CO₂²¹⁺ as a scalene triangle: a lower bound from the local energy of a combination of Slater functions

An electron moves around these fixed nuclei, with positions (x, y, z) in bohr:
  1: charge 6 at (−0.38, 0.06, 0)
  2: charge 8 at (−0.03, −0.1, 0)
  3: charge 8 at (0.2, 0.08, 0)
E is the ground-state energy. In atomic units, without the constant repulsion between the nuclei, H = −∇²/2 + V, where V is the sum over the nuclei of −(charge)/(distance from the nucleus). Write Δ for ∇².
A variational calculation with many Gaussians gives E ≈ −79.15 (computed). The task is to prove a lower bound without a basis set.

Terms that are alike share a coefficient, and are written as sums:
  Σ is over all the nuclei
  Σ_A is over nucleus 1
  Σ_B is over nucleus 2
  Σ_C is over nucleus 3
  Σ_K is over the pair (2, 3), 0.29 apart
  Σ_L is over the pair (1, 2), 0.38 apart
  Σ_M is over the pair (1, 3), 0.58 apart
  Σ_T is over the triple (1, 2, 3)
Inside a sum, a, b and d are the electron's distances from the first, second and third nucleus. So |∇a| = 1 and Δa = 2/a, and c = ∇a·∇b is the cosine of the angle between the directions to the two nuclei. Also r² = x² + y² + z².

For a positive function P, which may have cusps but no kink across a surface, the local energy of φ = P is
  W = Hφ/φ = V − ΔP/(2P).
For any state ψ, integration by parts gives ⟨ψ|H − W|ψ⟩ = ∫|∇ψ − ψ∇φ/φ|²/2 ≥ 0, so E ≥ inf W (Barta's inequality). If P is a linear combination of fixed functions, W ≥ a given bound is one linear constraint on the coefficients for each point, so the best bound comes from linear programs, and needs no integrals. Only a few constraints are active. Adding a multiple of f to P changes W at the rate ((V − W)f − Δf/2)/P. The sum of these rates, weighted by the active constraints' Lagrange multipliers, is the rate at which the best bound starts to change, so it gives the coefficient's sign. The exception is an f that outgrows P far away, as a negative coefficient would then make P negative. Limits are for ε → 0⁺. Where W diverges, the constraint is that its leading coefficient is not negative, and the rates are those of that coefficient. The rates use the printed coefficients. Multipliers and optimized values are only computed. The multipliers add up to 1, apart from those where W diverges, and negligible ones are left out. “Proved” means that P > 0 and W ≥ the bound were verified for all configurations by interval arithmetic on boxes, with 1/r as a coordinate far away, and with each pole bounded through its coefficient. Proved bounds are rounded down, and the gaps and their percentages come from the bounds and E as printed.

Far away, W tends to −k²/2 if P falls off as exp(−kr), so the bound can only approach E if k ≤ √(−2E) ≈ 12.6. Start with equal orbitals on all the nuclei, P = Σ(exp(−11a)). At a nucleus, W has a pole with coefficient 11/P minus the charge. For one nucleus of each kind:
  nucleus 1: P ≈ 1.016, coefficient 4.827
  nucleus 2: P ≈ 1.055, coefficient 2.427
  nucleus 3: P ≈ 1.042, coefficient 2.557
No pole is negative, and E ≥ −109 is proved, which leaves a gap of 30 to the computed E. W is lowest at (0.07, 0, 0), 0.14 from nucleus 2, which is constraint (1).

Each new term comes from a scan of simple ones, with exponents and constants sized from the variational calculation. Every candidate in turn is added, with all the coefficients roughly optimized, and is set aside if that fails or makes them very large. One of the rest is picked by how close its bound comes to the computed E, with a penalty for a long formula. The other candidates shown are sampled afterwards, favouring those that gain, but leaving out any that beat it or nearly tie. Pairs of the candidates shown are tried too, though some may be skipped. A pair is kept only if it looks clearly better than those tried that include the term picked and have no tiny coefficient. The search also tries dropping a term that it added earlier. These tries are reported only when they are adopted.

Round 1. About 120 candidates are tried for a term βf, including these:
  f = Σ_M(exp(−8.8a − 2.2b)), Δf = Σ_M((−17.6/a − 4.4/b + 4.84(17 + 8c)) exp(−8.8a − 2.2b)).
  f = Σ_K(exp(−5.5a − 5.5b)), Δf = Σ_K((−11/a − 11/b + 60.5(1 + c)) exp(−5.5a − 5.5b)).
  f = Σ_B(a² exp(−11a)), Δf = Σ_B((6 − 66a + 121a²) exp(−11a)). It outgrows P far away, so β ≥ 0.
  f = Σ_T((a + b + d) exp(−3.7a − 3.7b − 3.7d)).
  f = Σ_M(ab exp(−5.5a − 5.5b)), Δf = Σ_M((2a/b + 2b/a − 11a(2 + c) − 11b(2 + c) + 2c + 60.5ab(1 + c)) exp(−5.5a − 5.5b)). It outgrows P far away, so β ≥ 0.
  f = Σ_T(exp(−3.7a − 3.7b − 3.7d)).
With all the coefficients optimized again:
  f | rate at (1) | best β | bound
  Σ_M(exp(−8.8a − 2.2b)) | −0.20 | no gain (meaning under about 1% of what is left to gain)
  Σ_K(exp(−5.5a − 5.5b)) | 30 | 1.1 | −98.8
  Σ_B(a² exp(−11a)) | 0.095 | 11 | −107.8
  Σ_T((a + b + d) exp(−3.7a − 3.7b − 3.7d)) | 2.6 | 6.9 | −99.1
  Σ_M(ab exp(−5.5a − 5.5b)) | 0.011 | no gain
  Σ_T(exp(−3.7a − 3.7b − 3.7d)) | 6.2 | 7.2 | −91.6
Keep Σ_T(exp(−3.7a − 3.7b − 3.7d)), so that P = Σ(exp(−11a)) + β Σ_T(exp(−3.7a − 3.7b − 3.7d)).
With β = 7, E ≥ −91.8 is proved, which leaves a gap of 13.

Round 2. About 120 candidates are tried for a term γf, including these:
  f = Σ_K((a + b) exp(−5.5a − 5.5b)), Δf = Σ_K((2/a − 11(a + b)/a + 2/b − 11(a + b)/b − 22(1 + c) + 60.5(1 + c)(a + b)) exp(−5.5a − 5.5b)). It outgrows P far away, so γ ≥ 0.
  f = Σ_T((a + b + d) exp(−3.7a − 3.7b − 3.7d)).
  f = Σ_K((a − b)² exp(−5.5a − 5.5b)), Δf = Σ_K((4(a − b)/a − 11(a − b)²/a − 4(a − b)/b − 11(a − b)²/b + 4(1 − c) + 60.5(1 + c)(a − b)²) exp(−5.5a − 5.5b)).
  f = Σ_M(a² exp(−11b)), Δf = Σ_M((6 − 22a²/b + 121a² − 44ac) exp(−11b)). It outgrows P far away, so γ ≥ 0.
  f = Σ_M((a − b) exp(−11a)), Δf = Σ_M((2/a − 2/b − 44 + 22b/a + 121a − 121b + 22c) exp(−11a)).
  f = Σ_B(a² exp(−30a)), Δf = Σ_B((6 − 180a + 900a²) exp(−30a)).
  f = Σ_K(exp(−5.5a − 5.5b)).
With all the coefficients optimized again:
  f | best γ | bound
  Σ_K((a + b) exp(−5.5a − 5.5b)) | no gain
  Σ_T((a + b + d) exp(−3.7a − 3.7b − 3.7d)) | −0.46 | −91.5
  Σ_K((a − b)² exp(−5.5a − 5.5b)) | −11 | −86.8
  Σ_M(a² exp(−11b)) | no gain
  Σ_M((a − b) exp(−11a)) | −5.8 | −91.4
  Σ_B(a² exp(−30a)) | −3.2 | −91.5
  Σ_K(exp(−5.5a − 5.5b)) | 1.2 | −84.1
Keep Σ_K(exp(−5.5a − 5.5b)), so that P = Σ(exp(−11a)) + β Σ_T(exp(−3.7a − 3.7b − 3.7d)) + γ Σ_K(exp(−5.5a − 5.5b)).
With γ = 1.2 and β = 3.6, E ≥ −84.2 is proved, which leaves a gap of 5.1.
At the optimum, the active constraints are:
  (1) (−0.12, −0.1, 0), 0.090 from nucleus 2: multiplier 0.55
  (2) (0.08, −0.13, 0), 0.11 from nucleus 2: multiplier 0.45

Round 3. So far k = 11. Try other values in P = Σ(exp(−ka)) + β Σ_T(exp(−ka/3 − kb/3 − kd/3)) + γ Σ_K(exp(−0.5ka − 0.5kb)), with k/3 rounded up to two digits, optimizing the coefficients for each:
  k = 9: −95.3
  k = 10: −87.9
  k = 11: −84.1
  k = 12: −86.9
So k stays at 11.

Round 4. About 120 candidates are tried for a term δf, including these:
  f = Σ_A(a² exp(−11a)), Δf = Σ_A((6 − 66a + 121a²) exp(−11a)). It outgrows P far away, so δ ≥ 0.
  f = Σ_K((a − b) exp(−11a)), Δf = Σ_K((2/a − 2/b − 44 + 22b/a + 121a − 121b + 22c) exp(−11a)).
  f = Σ_K((a − b)² exp(−5.5a − 5.5b)).
  f = Σ_L(exp(−11a)/(0.5 + b)), Δf = Σ_L((−22/(a(0.5 + b)) + 121/(0.5 + b) − 2/(b(0.5 + b)²) + 22c/(0.5 + b)² + 2/(0.5 + b)³) exp(−11a)).
  f = Σ_M(ab exp(−5.5a − 5.5b)). It outgrows P far away, so δ ≥ 0.
  f = Σ_B(exp(−11a)), Δf = Σ_B((121 − 22/a) exp(−11a)).
  f = Σ_A(exp(−11a)), Δf = Σ_A((121 − 22/a) exp(−11a)).
With all the coefficients optimized again:
  f | rates at (1), (2) | weighted sum | best δ | bound
  Σ_A(a² exp(−11a)) | −0.14, −0.057 | −0.10 | no gain
  Σ_K((a − b) exp(−11a)) | −5.7, 3.6 | −1.5 | −0.42 | −83.9
  Σ_K((a − b)² exp(−5.5a − 5.5b)) | 0.26, −0.21 | 0.049 | no gain
  Σ_L(exp(−11a)/(0.5 + b)) | −3.1, −0.76 | −2.0 | −0.47 | −83.2
  Σ_M(ab exp(−5.5a − 5.5b)) | −0.097, −0.043 | −0.073 | no gain
  Σ_B(exp(−11a)) | 7.8, 2.0 | 5.2 | 0.50 | −82.8
  Σ_A(exp(−11a)) | −3.3, −0.43 | −2.0 | −0.91 | −82.6
Keep Σ_A(exp(−11a)), so that P = Σ(exp(−11a)) + β Σ_T(exp(−3.7a − 3.7b − 3.7d)) + γ Σ_K(exp(−5.5a − 5.5b)) + δ Σ_A(exp(−11a)).
With δ = −0.9, γ = 1.5 and β = 2.5, E ≥ −82.7 is proved, which leaves a gap of 3.6.
At the optimum, the active constraints are:
  (1) (−0.01, −0.1, 0.11), 0.11 from nucleus 2: multiplier 0.98
  (2) (−0.35, −0.05, 0), 0.11 from nucleus 1: multiplier 0.02

Round 5. About 120 candidates are tried for a term ηf, including these:
  f = Σ_C(a² exp(−11a)), Δf = Σ_C((6 − 66a + 121a²) exp(−11a)). It outgrows P far away, so η ≥ 0.
  f = y exp(−11√(0.1 + r²))/(0.1 + r²), Δf = (−55y/((0.1 + r²)√(0.1 + r²)) − 10y/(0.1 + r²)² + 121r²y/(0.1 + r²)² + 55r²y/((0.1 + r²)²√(0.1 + r²)) + 8r²y/(0.1 + r²)³) exp(−11√(0.1 + r²)).
  f = y exp(−11√(0.03 + r²))/(0.03 + r²), Δf = (−55y/((0.03 + r²)√(0.03 + r²)) − 10y/(0.03 + r²)² + 121r²y/(0.03 + r²)² + 55r²y/((0.03 + r²)²√(0.03 + r²)) + 8r²y/(0.03 + r²)³) exp(−11√(0.03 + r²)).
  f = Σ_C(exp(−11a)), Δf = Σ_C((121 − 22/a) exp(−11a)).
With all the coefficients optimized again:
  f | rates at (1), (2) | weighted sum | best η | bound
  Σ_C(a² exp(−11a)) | −0.076, −0.10 | −0.076 | no gain
  y exp(−11√(0.1 + r²))/(0.1 + r²) | −1.7, 0.047 | −1.7 | −0.47 | −81.9
  y exp(−11√(0.03 + r²))/(0.03 + r²) | −20, 1.1 | −20 | −0.032 | −82.2
  Σ_C(exp(−11a)) | −3.4, −0.77 | −3.3 | −0.28 | −81.7
Keep Σ_C(exp(−11a)), so that P = Σ(exp(−11a)) + β Σ_T(exp(−3.7a − 3.7b − 3.7d)) + γ Σ_K(exp(−5.5a − 5.5b)) + δ Σ_A(exp(−11a)) + η Σ_C(exp(−11a)).
With η = −0.28, δ = −0.9, γ = 1.4 and β = 2.6, E ≥ −81.8 is proved, which leaves a gap of 2.7.
At the optimum, the active constraints are:
  (1) (−0.1537, −0.1343, 0), 0.13 from nucleus 2: multiplier 0.61
  (2) (0.2, 0.02, 0.11), 0.13 from nucleus 3: multiplier 0.37
  (3) (−0.36, −0.06, 0), 0.12 from nucleus 1: multiplier 0.02

Round 6. About 120 candidates are tried for a term ζf, including these:
  f = Σ_L(exp(−5.5a − 5.5b)/(a + b)), Δf = Σ_L((−11/(a(a + b)) − 11/(b(a + b)) + 60.5(1 + c)/(a + b) − 2/(a(a + b)²) − 2/(b(a + b)²) + 22(1 + c)/(a + b)² + 4(1 + c)/(a + b)³) exp(−5.5a − 5.5b)).
  f = Σ_K(exp(−11a − 5.5b)), Δf = Σ_K((−22/a − 11/b + 151.25 + 121c) exp(−11a − 5.5b)).
  f = Σ_C(a³ exp(−11a)), Δf = Σ_C((12a − 88a² + 121a³) exp(−11a)). It outgrows P far away, so ζ ≥ 0.
  f = Σ_M((a + b)² exp(−5.5a − 5.5b)), Δf = Σ_M((4(a + b)/a − 11(a + b)²/a + 4(a + b)/b − 11(a + b)²/b + 4(1 + c) − 44(1 + c)(a + b) + 60.5(1 + c)(a + b)²) exp(−5.5a − 5.5b)). It outgrows P far away, so ζ ≥ 0.
  f = Σ_K(ab exp(−10a − 10b)), Δf = Σ_K((2a/b + 2b/a − 20a(2 + c) − 20b(2 + c) + 2c + 200ab(1 + c)) exp(−10a − 10b)).
Two more from the sample are left out, because their weighted sums of rates are unreliable.
With all the coefficients optimized again:
  f | rates at (1), (2), (3) | weighted sum | best ζ | bound
  Σ_L(exp(−5.5a − 5.5b)/(a + b)) | 19, −1.5, 52 | 12 | no gain
  Σ_K(exp(−11a − 5.5b)) | −3.1, −1.1, −0.86 | −2.3 | −0.34 | −81.38
  Σ_C(a³ exp(−11a)) | −0.016, −0.13, −0.023 | −0.058 | no gain
  Σ_M((a + b)² exp(−5.5a − 5.5b)) | −0.15, 0.033, 1.5 | −0.049 | no gain
  Σ_K(ab exp(−10a − 10b)) | 0.00079, 0.044, −0.014 | 0.016 | 29 | −81.19
Keep Σ_K(ab exp(−10a − 10b)), so that P = Σ(exp(−11a)) + β Σ_T(exp(−3.7a − 3.7b − 3.7d)) + γ Σ_K(exp(−5.5a − 5.5b)) + δ Σ_A(exp(−11a)) + η Σ_C(exp(−11a)) + ζ Σ_K(ab exp(−10a − 10b)).
With ζ = 30, η = −0.24, δ = −0.9, γ = 1.2 and β = 2.8, E ≥ −81.3 is proved, which leaves a gap of 2.2.
At the optimum, the active constraints are:
  (1) (0.024, −0.121, 0.093), 0.11 from nucleus 2: multiplier 0.48
  (2) (−0.18, −0.15, 0), 0.16 from nucleus 2: multiplier 0.3
  (3) (0.183, 0.014, 0), 0.068 from nucleus 3: multiplier 0.17
  (4) (−0.36, −0.08, 0), 0.14 from nucleus 1: multiplier 0.05

Round 7. About 120 candidates are tried for a term κf, including these:
  f = Σ_L(exp(−15a − 15b)), Δf = Σ_L((−30/a − 30/b + 450 + 450c) exp(−15a − 15b)).
  f = Σ_B(exp(−20a)), Δf = Σ_B((400 − 40/a) exp(−20a)).
  f = Σ_L(a exp(−11b)), Δf = Σ_L((2/a − 22a/b + 121a − 22c) exp(−11b)). It outgrows P far away, so κ ≥ 0.
  f = Σ_L(a² exp(−11b)), Δf = Σ_L((6 − 22a²/b + 121a² − 44ac) exp(−11b)). It outgrows P far away, so κ ≥ 0.
  f = exp(−11√(0.03 + r²)), Δf = (121r²/(0.03 + r²) + 11r²/((0.03 + r²)√(0.03 + r²)) − 33/√(0.03 + r²)) exp(−11√(0.03 + r²)).
  f = Σ_K(exp(−10a − 10b)), Δf = Σ_K((−20/a − 20/b + 200 + 200c) exp(−10a − 10b)).
With all the coefficients optimized again:
  f | rates at (1), (2), (3), (4) | weighted sum | best κ | bound
  Σ_L(exp(−15a − 15b)) | −0.087, 0.033, −0.0029, −0.20 | −0.042 | no gain
  Σ_B(exp(−20a)) | −9.3, −10, −2.0, −1.6 | −7.9 | −0.056 | −80.84
  Σ_L(a exp(−11b)) | 4.08, −4.08, −4.14, −3.02 | −0.12 | no gain
  Σ_L(a² exp(−11b)) | 2.55, −2.93, −2.05, −0.962 | −0.052 | no gain
  exp(−11√(0.03 + r²)) | 0.055, −0.34, −4.6, −1.9 | −0.95 | −0.16 | −81.10
  Σ_K(exp(−10a − 10b)) | −0.57, −0.86, 4.4, −0.14 | 0.21 | 0.26 | −81.17
Keep Σ_B(exp(−20a)), so that P = Σ(exp(−11a)) + β Σ_T(exp(−3.7a − 3.7b − 3.7d)) + γ Σ_K(exp(−5.5a − 5.5b)) + δ Σ_A(exp(−11a)) + η Σ_C(exp(−11a)) + ζ Σ_K(ab exp(−10a − 10b)) + κ Σ_B(exp(−20a)).
With κ = −0.06, ζ = 23, η = −0.22, δ = −0.88, γ = 1.27 and β = 2.75, E ≥ −80.89 is proved, which leaves a gap of 1.7.

In all, P = Σ(exp(−11a)) + 2.75 Σ_T(exp(−3.7a − 3.7b − 3.7d)) + 1.27 Σ_K(exp(−5.5a − 5.5b)) − 0.88 Σ_A(exp(−11a)) − 0.22 Σ_C(exp(−11a)) + 23 Σ_K(ab exp(−10a − 10b)) − 0.06 Σ_B(exp(−20a))
gives E ≥ −80.89. The gap is 2.2% of the binding energy, −E.